3-state Potts model on the rhombohedral lattice of chains, with J₁, J₂, J₃ and J₄

The infinite rhombohedral lattice of chains consists of the integer points (x, y, z) with x − y ≡ z mod 3, with metric R² = 10x² + 10xy + 10y² + z². Each site has one of 3 colours s, and H = Σ J δ(sᵢ, sⱼ), counting each pair once, with couplings labelled by symmetry class.

class | R² | example | pairs per site
1 | 9 | (0,0,0) to (0,0,3) | 1
2 | 11 | (0,0,0) to (1,0,1) | 3
3 | 14 | (0,0,0) to (0,1,2) | 3
4 | 26 | (0,0,0) to (1,0,4) | 3

Bound the ground-state energy per site, E₀, for (J₁, J₂, J₃, J₄) = (5, −3, −2, 1), (3, 3, 1, 1) and (−2, 1, −1, 1).

With spatial averages P = ⟨δ(sᵢ, sⱼ)⟩, the energy per site is E = J₁P₁ + 3J₂P₂ + 3J₃P₃ + 3J₄P₄. An inequality that holds in every state of a small cluster can be averaged over all the cluster's symmetry images. That makes it a linear constraint on these moments in any configuration, periodic or not. Below, a, b, c, … are the values on a cluster's sites, in order, and brackets give the classes of their pairs. Each step adds a constraint that the last optimum violates, and minimizes E again. The steps were picked from a wider search, with the final certificate known.

For (5, −3, −2, 1), E = 5P₁ − 9P₂ − 6P₃ + 3P₄. Term by term, E ≥ −15 at the moments (P₁, P₂, P₃, P₄) = (0, 1, 1, 0).
On the triangle a (0,0,0), b (1,0,1), c (0,0,3) [ac in class 1; ab in 2; bc in 3], weights 1, −1, 1 give ⟨Σ N²⟩ = 3 + 2P₁ − 2P₂ − 2P₃ ≥ 1, or L₁ = 1 + P₁ − P₂ − P₃ ≥ 0. Here N is the total weight of the sites of one colour, and 3 integers with a given sum have the least Σ N² when as equal as possible. It was −1 at the last optimum; now linear programming gives E ≥ −10 at (1, 1, 1, 0).
On the triangle a (1,0,−2), b (0,0,0), c (0,1,2) [ab, bc in 3; ac in 4], weights 1, −1, 1 give ⟨Σ N²⟩ = 3 − 4P₃ + 2P₄ ≥ 1, or L₂ = 1 − 2P₃ + P₄ ≥ 0. It was −1; now E ≥ −19/2 at (1/2, 1, 1/2, 0).
On (0,0,0), (1,0,1), (0,1,2) [ab, bc in 2; ac in 3], weights 1, −1, 1 give ⟨Σ N²⟩ = 3 − 4P₂ + 2P₃ ≥ 1, or L₃ = 1 − 2P₂ + P₃ ≥ 0. It was −1/2; now E ≥ −17/2 at (1/4, 3/4, 1/2, 0).
The certificate is E + 17/2 = 5L₁ + (3/2)L₂ + 2L₃ + (3/2)P₄, in which no term is negative. From above, a search of periodic cells suggests colour 1 where z ≡ 0, 1, 2, 3 mod 8; otherwise colour 2 (8-site cell). Per cell 2 of 8, 18 of 24, 12 of 24 and 0 of 24 pairs are alike, which matches the optimum, so E₀ = −17/2.
Relative to the ordering energy (a uniformly random configuration’s energy minus this one’s), −7/3 + 17/2 = 37/6, the gap went 105%, 24%, 16%, 0, and dropping one constraint reopens it to 57% (L₁), 24% (L₂) or 16% (L₃). For general couplings the multipliers are J₁ on L₁, (−3J₁ − 3J₂ − 6J₃)/4 on L₂, (−J₁ − 3J₂)/2 on L₃ and (3J₁ + 3J₂ + 6J₃ + 12J₄)/4 on P₄. Varying J₃ alone, the proof holds for −3 ≤ J₃ ≤ −1. Below −3 the structure is beaten by colour 1 everywhere, with moments (1, 1, 1, 1). Above −1 it is beaten by colour 1 where x + 2y − z ≡ 0 mod 9; colour 2 for 6; otherwise colour 3 (3-site cell), with moments (0, 2/3, 1/3, 0).

For (3, 3, 1, 1), E = 3P₁ + 9P₂ + 3P₃ + 3P₄. With L₁ to L₃, E ≥ 0 at (0, 0, 0, 0).
On the tetrahedron a (0,0,0), b (1,0,1), c (0,1,2), d (0,0,3) [ad in 1; ab, bc, cd in 2; ac, bd in 3], unit weights give ⟨Σ N²⟩ = 4 + 2P₁ + 6P₂ + 4P₃ ≥ 4+1+1, or L₄ = −1 + P₁ + 3P₂ + 2P₃ ≥ 0. It was −1; now E ≥ 3/2 at (0, 0, 1/2, 0).
On the parallelogram a (0,1,−1), b (0,0,0), c (0,1,2), d (0,0,3) [ac, bd in 1; ab, cd in 2; bc in 3; ad in 4], unit weights give ⟨Σ N²⟩ = 4 + 4P₁ + 4P₂ + 2P₃ + 2P₄ ≥ 4+1+1, or L₅ = −1 + 2P₁ + 2P₂ + P₃ + P₄ ≥ 0. It was −1/2; now E ≥ 2 at (1/3, 0, 1/3, 0).
On a (0,1,−1), b (0,0,0), c (1,0,1), d (0,1,2), e (0,0,3) [ad, be in 1; ab, bc, cd, de in 2; ac, bd, ce in 3; ae in 4], unit weights give ⟨Σ N²⟩ = 5 + 4P₁ + 8P₂ + 6P₃ + 2P₄ ≥ 4+4+1, or L₆ = −2 + 2P₁ + 4P₂ + 3P₃ + P₄ ≥ 0. It was −1/3; now E ≥ 9/4 at (1/4, 0, 1/2, 0).
The certificate is E − 9/4 = (3/4)L₂ + (3/2)L₆ + 3P₂ + (3/4)P₄. Take colour 1 where z ≡ 0, 2, 5, 7 mod 12; colour 2 for 4, 6, 9, 11; otherwise colour 3 (12-site cell). Per cell 3 of 12, 0 of 36, 18 of 36 and 0 of 36 pairs are alike, which matches the optimum, so E₀ = 9/4.
Relative to the ordering energy, 6 − 9/4 = 15/4, the gap went 60%, 20%, 6.7%, 0, and dropping one constraint reopens it to 6.7% (L₆). Dropping just L₂ costs nothing. The simpler choice of colour 1 where z ≡ 0 mod 5; colour 2 for 2, 4; otherwise colour 3 (5-site cell) has moments (2/5, 0, 2/5, 0), so the certificate's nonzero term is L₂ = 1/5, and it lies (3/4)·(1/5) = 3/20 above the lower bound.

For (−2, 1, −1, 1), E = −2P₁ + 3P₂ − 3P₃ + 3P₄. With L₁ to L₆, E ≥ −7/2 at (1, 0, 1/2, 0).
On the sites of L₁, weights 1, 1, −1 give ⟨Σ N²⟩ = 3 − 2P₁ + 2P₂ − 2P₃ ≥ 1, or L₇ = 1 − P₁ + P₂ − P₃ ≥ 0. It was −1/2; now E ≥ −5/2 at (1/2, 0, 1/2, 0).
On a (0,1,−1), b (0,0,0), c (1,0,1), d (0,1,2), e (0,0,3), with [ab] for δ(a, b), add these lines, whose means follow the arrows:
  −([ad] + [be]) → −2P₁
  [ab] + [bc] + [cd] + [de] → 4P₂
  −([ac] + [bd] + [ce]) → −3P₃
  [ae] → P₄
Over 3⁵ states the least sum is −2, so L₈ = 2 − 2P₁ + 4P₂ − 3P₃ + P₄ ≥ 0. It was −1/2; now E ≥ −9/4 at (3/4, 1/4, 1/2, 0).
The certificate is E + 9/4 = (1/4)L₂ + L₇ + (1/2)L₈ + (9/4)P₄. Take colour 1 where z ≡ 0, 1, 3, 6 mod 8; otherwise colour 2 (8-site cell). Per cell 6 of 8, 6 of 24, 12 of 24 and 0 of 24 pairs are alike, which matches the optimum, so E₀ = −9/4.
Relative to the ordering energy, 1/3 + 9/4 = 31/12, the gap went 48%, 9.7%, 0, and dropping one constraint reopens it to 9.7% (L₂), 4.8% (L₇) or 9.7% (L₈). As P₃ = 1/2 − (1/2)L₂ + (1/2)P₄, any configuration within ε of E₀ has 1/2 − 2ε ≤ P₃ ≤ 1/2 + (2/9)ε.

The searches whose results were kept took 0.5 s.